Spin conditions in density-matrix bounds: the Tl⁻ ion, (4e, 4o)

H is the Coulomb Hamiltonian of 4 electrons in the 4 natural orbitals of a CASSCF/def2-SVP (core potential on Tl) solution, averaged equally over ³B₃g and ¹B₃g, with 9 inner orbitals (3 ag, 1 b₁g, 1 b₂g, 1 b₃g, 1 b₁u, 1 b₂u, 1 b₃u) kept full. This finite model is defined by its integrals in double precision, and its lower bounds say nothing about the continuum.

Orbitals (D2h labels):
1 (ag): 6s
2 (b₁u), 3 (b₂u), 4 (b₃u): 6p

The determinant Φ with occupations |2110⟩ and unpaired spins up lies at −171.4983 hartree. E is H's lowest triplet eigenvalue, in millihartree (mEh) from there, and −E will be called the correlation energy. How much does each way of imposing the spin tighten the lower bound, and can the bounds order the triplet and the singlet of this H?

Energy bounds are rounded outwards (lower ones down, upper ones up). The gaps and percentages that follow come from the printed numbers, and are rounded up where marked ≤.

⟨H⟩ is linear in the one- and two-electron density matrices (the moments), so its minimum under conditions that every state obeys is a lower bound, here certified in interval arithmetic. The minimizing moments are called the optimum. With annihilators a, occupations n = a†a and their total N, ⟨B†B⟩ ≥ 0 for any linear combination B of monomials aa (D), a†a† (Q) or a†a (G). For aaa (T1) or a†aa (T2), the three-electron terms cancel in ⟨B†B + BB†⟩ ≥ 0. T2′ is ⟨B†B + CC†⟩ ≥ 0, where C is of type a†aa and B adds single annihilators to it.

Full CI (2 ³B₃g functions) gives a state Ψ with the leading weights |2110⟩ 0.985, |0112⟩ 0.015 and occupations 1.971, 1.000, 1.000, 0.029. Ψ proves E ≤ −10.556 and is numerically exact, so a lower bound's gap to that is its own slack. The lowest singlet (¹Ag, led by |2200⟩ 0.493, |2020⟩ 0.493) is at most 16.514 and the lowest quintet (⁵Au, led by |1111⟩ 1.00) is at most 204.7.

With only ⟨X(N − 4)⟩ = 0, for X = 1 or a†a, every spin is admitted. ⟨X(S_z − 1)⟩ = 0 admits every S ≥ 1. ⟨S²⟩ = 2 on spin-averaged moments admits mixtures, such as 2/3 singlet and 1/3 quintet (2/3×0 + 1/3×6 = 2). Those trial states give 2/3×16.514 + 1/3×204.7 ≈ 79.2, which is above E, so this mixture does no harm. One can also fix ⟨S²⟩ together with any S_z of the triplet. In the top component, S_z = 1, which is Ψ's and has 3 ↑ and 1 ↓ electrons, ⟨S₋S₊⟩ = 2 − 1×2 = 0, so ⟨XS₊⟩ = 0 as well.

Lower bounds on E, with gaps over the correlation energy:
imposed | moments | DQG | DQG+T1 | DQG+T1+T2′ | seconds | ⟨S²⟩ at DQG
no spin | 26 | −12.170 (15%) | −10.557 (≤ 0.0095%) | −10.557 (≤ 0.0095%) | 0.06/0.04/0.06 | 2.08
S², averaged | 26 | −11.245 (6.5%) | −10.557 (≤ 0.0095%) | −10.557 (≤ 0.0095%) | 0.03/0.04/0.1 | 2.00
S_z = 1 alone | 48 | −10.557 (≤ 0.0095%) | −10.557 (≤ 0.0095%) | −10.557 (≤ 0.0095%) | 0.05/0.07/0.2 | 2.00
S², S_z = 0 | 48 | −11.220 (6.3%) | −10.557 (≤ 0.0095%) | −10.557 (≤ 0.0095%) | 0.08/0.1/0.2 | 2.00
S², S_z = 1, S₊ | 48 | −10.557 (≤ 0.0095%) | −10.557 (≤ 0.0095%) | −10.557 (≤ 0.0095%) | 0.07/0.1/0.2 | 2.00

The top component closes 99.9% of the averaged DQG gap.

With averaged moments, the DQG optimum violates T1, for example on orbitals 1 [6s] and 3, 4 [6p]. For B = a₄↑a₃↑a₁↓ (braces are anticommutators), {B†, B} = n₁↓n₃↑n₄↑ + (1−n₁↓)(1−n₃↑)(1−n₄↑) = 1 − n₁↓ − n₃↑ − n₄↑ + n₁↓n₃↑ + n₁↓n₄↑ + n₃↑n₄↑ has the rounded mean 0.000 in the averaged Ψ, but −0.003 in that optimum.

With averaged moments, the DQG optimum violates T2, for example on orbitals 1 [6s] and 2 [6p]. For B = a†₁↓a₂↓a₁↑, {B†, B} = n₁↑(1−n₁↓)n₂↓ + (1−n₁↑)n₁↓(1−n₂↓) = n₁↓ − n₁↑n₁↓ + n₁↑n₂↓ − n₁↓n₂↓ has the rounded mean 0.000 in the averaged Ψ, but −0.005 in that optimum.

The singlet is bounded with averaged moments and ⟨S²⟩ = 0. With the top component's bounds and the two trial energies, that encloses its height above the triplet.
conditions | singlet ≥ | at least | at most
DQG | 16.513 | 16.513 − (−10.556) = 27.069 | 16.514 − (−10.557) = 27.071
DQG+T1 | 16.513 | 16.513 − (−10.556) = 27.069 | 16.514 − (−10.557) = 27.071
DQG+T1+T2′ | 16.513 | 16.513 − (−10.556) = 27.069 | 16.514 − (−10.557) = 27.071
DQG proves that the triplet is the lower of the two in these orbitals, and the last rung pins the splitting to a width of 0.002, or 0.0074% of the trial energies' difference.